Energy bounds for the spin-1 Heisenberg chain with bonds from the substitution A → AABB, B → A

An infinite chain has spins Sₙ of length 1 (ħ = 1). A bond of type A adds −Sₙ·Sₙ₊₁ to H, and one of type B adds Sₙ·Sₙ₊₁. The letters are those of the infinite word that A → AABB, B → A generates. Bound the ground-state energy per site, e.

Bounds are rounded outwards (lower ones down, upper ones up). Gaps come from the printed bounds.

The word begins AABBAABBAAAABBAABBAAAABB. The letter counts transform by [[2, 1], [2, 0]], with leading eigenvalue 1 + √3, so A and B have frequencies √3/3 and (3 − √3)/3. Counting longer words in the substituted ones gives theirs likewise. Share each term equally among the windows of three spins that hold it. H is the sum of the windows' operators, so e is at least the mean of their lowest levels.

bonds | frequency | operator | lowest level
AA | (−1 + √3)/2 | −0.5 S₁·S₂ − 0.5 S₂·S₃ | −1
AB | (3 − √3)/6 | −0.5 S₁·S₂ + 0.5 S₂·S₃ | −√7/2 ≈ −1.3229
BA | (3 − √3)/6 | 0.5 S₁·S₂ − 0.5 S₂·S₃ | −√7/2 ≈ −1.3229
BB | (3 − √3)/6 | 0.5 S₁·S₂ + 0.5 S₂·S₃ | −1.5

So e ≥ −1.2422.

On four spins equal shares give −1.2075. Shares may depend on the word, if they still add up along the chain. These optimized and rounded ones do better:

bonds | frequency | operator | lowest level
AAA | (−3 + 2√3)/3 | −S₂·S₃ | −1
AAB | (3 − √3)/6 | 0 | 0
ABB | (3 − √3)/6 | −S₁·S₂ + 0.6 S₂·S₃ + 0.4 S₃·S₄ | −2.3980
BAA | (3 − √3)/6 | 0 | 0
BBA | (3 − √3)/6 | 0.4 S₁·S₂ + 0.6 S₂·S₃ − S₃·S₄ | −2.3980

So e ≥ −1.1683.

On five spins equal shares give −1.1953. These optimized and rounded ones do better:

bonds | frequency | operator | lowest level
AAAA | (−3 + 2√3)/6 | −0.5 S₂·S₃ − 0.5 S₃·S₄ | −1
AAAB | (−3 + 2√3)/6 | −0.5 S₂·S₃ | −0.5
AABB | (3 − √3)/6 | 0 | 0
ABBA | (3 − √3)/6 | −S₁·S₂ + S₂·S₃ + S₃·S₄ − S₄·S₅ | −4.7457
BAAA | (−3 + 2√3)/6 | −0.5 S₃·S₄ | −0.5
BAAB | (2 − √3)/2 | 0 | 0
BBAA | (3 − √3)/6 | 0 | 0

So e ≥ −1.1576.

From above, cut the chain into blocks in symmetrized ground states, so that cut bonds average to zero. For example, open blocks have ground energies −1.000 for A, −2.000 for B, −3.000 for AAA, −3.602 for AAB and −3.871 for ABB. Optimized cuts give e ≤ −0.711 for blocks of up to 2 spins, −0.913 for 4, −0.991 for 6, −1.033 for 8 and −1.063 for 10. With up to six, the main blocks are BBAAA (34% of the spins), AABBA (29%) and BBAAB (23%). After 7 substitutions A and B become blocks of 1552 and 568 spins that tile the chain with the frequencies of A and B. On them, matrix-product states of bond dimension 16 have energies of at most −1790.14 and −654.54, so the mean energy over the mean length gives e ≤ −1.1532.

In the optimized lower bounds below, each window may pass to the next any operator on their common spins, which can beat the shares printed above. A gap is the distance to −1.1532, as a fraction of |e| ≈ 1.1532.

spins | words | equal shares | gap | optimized | gap | time
3 | 4 | −1.2422 | 7.7% | −1.2422 | 7.7% | 0.2 s
4 | 5 | −1.2075 | 4.7% | −1.1682 | 1.3% | 0.4 s
5 | 7 | −1.1953 | 3.7% | −1.1576 | 0.38% | 1 s
6 | 8 | −1.187 | 2.9% | −1.1559 | 0.23% | 5 s

Hence −1.1559 ≤ e ≤ −1.1532. The lower bound comes from the optimized windows of six spins in this table, by a separate certificate that is not printed.